Exactly solvable pieces for the mixed-spin (1/2, 3/2) Heisenberg model on a bond-depleted square lattice, J = (1, 1/3, 1/3, 1)

Spins 1/2 (A and C sites) and 3/2 (B sites) sit on an infinite square lattice with 3/10 of its bonds removed. Its 2D cell has five sites (A, B1, B2, C1, C2), and B1(1,0) is B1 shifted by (1,0) cells. Each cell's seven bonds form four symmetry classes:
class 1, J₁ = 1: B1–C2, B2–C1 (making dimers)
class 2, J₂ = 1/3: A–B1(1,0), A–B2(−1,0) (making three-site paths)
class 3, J₃ = 1/3: C1–C2(−1,1) (making dimers)
class 4, J₄ = 1: A–B1, A–B2 (making three-site paths)
H = Σ J Sᵢ·Sⱼ counts each bond once, with ħ = 1. Bound the ground-state energy per site, e.

Decimal bounds are rounded outwards (lower ones down, upper ones up). Gaps and percentages come from the printed numbers.

Let cₖ be the mean of ⟨S·S⟩ over class k. The classes have 2/5, 2/5, 1/5 and 2/5 bonds per site, so e = (2/5)c₁ + (2/15)c₂ + (1/15)c₃ + (2/5)c₄. An operator inequality on a small piece, averaged over its symmetry copies, constrains c₁, c₂, c₃ and c₄ in any state. Minimizing e under such constraints gives a lower bound. A piece's sites are numbered as listed, and a sum of spins shares its letter with its quantum number.

Single bonds allow −5/4 ≤ c₁, c₂, c₄ ≤ 3/4 for spins 1/2 and 3/2 and −3/4 ≤ c₃ ≤ 1/4 for spins 1/2 and 1/2, so e ≥ −73/60, with the optimum c = (−5/4, −5/4, −3/4, −5/4).

Stars.
(a) On the two-arm star {A, B1, B2}, K = S₂+S₃ and T = S₁+K give S₁·K = (1/2)T(T+1) − (1/2)K(K+1) − 3/8, with minimum −2 at (K, T) = (3, 5/2) (next −3/2 at (2, 3/2), then −1 at (1, 1/2)). Its two bonds of class 4 give 2c₄ ≥ −2, which the last optimum's −5/2 violates.
(b) On the two-arm star {C1, C2(−1,1), B2}, K = S₂+S₃ and T = S₁+K give S₁·K = (1/2)T(T+1) − (1/2)K(K+1) − 3/8, with minimum −3/2 at (K, T) = (2, 3/2) (next −1 at (1, 1/2), then 1/2 at (1, 3/2)). Its bonds 1–3 (class 1) and 1–2 (class 3) give c₁ + c₃ ≥ −3/2, which the last optimum's −2 violates.
(c) On the three-arm star {A, B1, B2, B1(1,0)}, K = S₂+S₃+S₄ and T = S₁+K give S₁·K = (1/2)T(T+1) − (1/2)K(K+1) − 3/8, with minimum −11/4 at (K, T) = (9/2, 4) (next −9/4 at (7/2, 3), then −7/4 at (5/2, 2)). Its bonds 1–4 (class 2) and 1–2, 1–3 (class 4) give c₂ + 2c₄ ≥ −11/4, which the last optimum's −15/4 violates.
By c₁ ≥ −5/4, (a), (b) and (c), e = (1/3)c₁ + (1/15)(2c₄) + (1/15)(c₁ + c₃) + (2/15)(c₂ + 2c₄) ≥ −5/12 − 2/15 − 1/10 − 11/30 = −61/60, now at c = (−5/4, −3/4, −1/4, −1).

Complete multipartite pieces.
(d) On the square {A, A(1,0), B2, B1(1,0)} (opposite corners first), K = S₁+S₂, L = S₃+S₄ and T = K+L give K·L = (1/2)T(T+1) − (1/2)L(L+1) − (1/2)K(K+1), with minimum −4 at (K, L, T) = (1, 3, 2) (next −3 at (1, 2, 1)). Its bonds 1–4, 2–3 (class 2) and 1–3, 2–4 (class 4) give 2c₂ + 2c₄ ≥ −4, which the last optimum's −7/2 satisfies.
They gain nothing, as c = (−5/4, −3/4, −1/4, −1) still satisfies the one inequality kept for these pieces.

Trial states give upper bounds.
Put B1 and B2 down and A, C1 and C2 up, reversing with each step along the second axis. Then 2 of 2, 2 of 2, 1 of 1 and 2 of 2 bonds are antiparallel, so c = (−3/4, −3/4, −1/4, −3/4) and e ≤ −43/60 < −0.7166.
On each antiparallel bond of class 1 or 4, with i up and j down, now apply exp(−2iθ SˣᵢSʸⱼ), and write s = sin θ, u = cos θ. These gates commute, and a partner of spin S shortens a site's mean spin by u^(2S). Summing 2S over a site's partners gives m = 6 (A), 2 (B1, B2) and 3 (C1, C2). With g = uᵐ⁻¹, a gated bond's ⟨S·S⟩ is multiplied by gᵢgⱼ + s(gᵢ + gⱼ), and any other's by u^(2S) for each partner that its ends don't share:
  c₁ = −(3/4)u³ − (3/4)su − (3/4)su²
  c₂ = −(3/4)u⁸
  c₃ = −(1/4)u⁶
  c₄ = −(3/4)u⁶ − (3/4)su − (3/4)su⁵
At s = 0.29, c ≈ (−1.06477, −0.52778, −0.19208, −0.95901) and e ≤ −0.8926.
Or isolate the two-arm star {B1, A, C2} and the bond {C1, B2}, repeated in every cell. Rotation-averaged ground states make all other bonds vanish. On {B1, A, C2}, K = S₂+S₃ and T = S₁+K give S₁·K = (1/2)T(T+1) − (1/2)K(K+1) − 15/8, with minimum −5/2 at (K, T) = (1, 1/2). So e ≤ (−5/2 − 5/4)/5 = −3/4 = −0.75.

Each row keeps the pieces above it, except in the last column. Gaps run from the exact fractions above to the −0.8926 of the gated state, relative to its magnitude.
pieces added | inequalities kept for these pieces (the strongest for each left side) | e ≥ | gap | e ≥ from these and single bonds
single bonds | 8 | −1.2167 | 36% | −1.2167
stars | 9 | −1.0167 | 14% | −1.0167
complete multipartite pieces | 1 | −1.0167 | 14% | −1.1500
The last column also rests on:
  for complete multipartite pieces, e = (2/5)c₁ + (1/15)c₃ + (4/15)c₄ + (1/15)(2c₂ + 2c₄) ≥ −1/2 − 1/20 − 1/3 − 4/15 = −23/20
Of the inequalities kept in all rows together, six aren't printed above, as no bound in the table needs them.

So −1.0167 ≤ e ≤ −0.8926. The gated state leaves slack 0.1852 in c₁ ≥ −5/4, 0.0820 in (a), 0.2432 in (b) and 0.3042 in (c). Multiplied by 1/3, 1/15, 1/15 and 2/15, that is 50%, 4%, 13% and 33% of the gap of 0.1241. With e ≤ −0.8926, the inequalities above force c₁ ≤ −0.877; c₂ ≤ 0.181; c₃ ≥ −0.623; −1.000 ≤ c₄ ≤ −0.523. Separable pairs have c₁ ≥ −3/4, so there are entangled bonds in class 1.

Varying J₄ alone also uses:
  2c₂ ≥ −2, from equal weights on the two-arm star {A, B1(1,0), B2(−1,0)}
  2c₂ + 2c₄ ≥ −7/2, from equal weights on the four-arm star {A, B1, B2, B1(1,0), B2(−1,0)}
The bound is then a broken line:
J₄ | optimal c | e ≥
0 to 1/3 | (−5/4, −1, −1/4, −3/4) | −13/20 − (3/10)J₄
1/3 to 2 | (−5/4, −3/4, −1/4, −1) | −37/60 − (2/5)J₄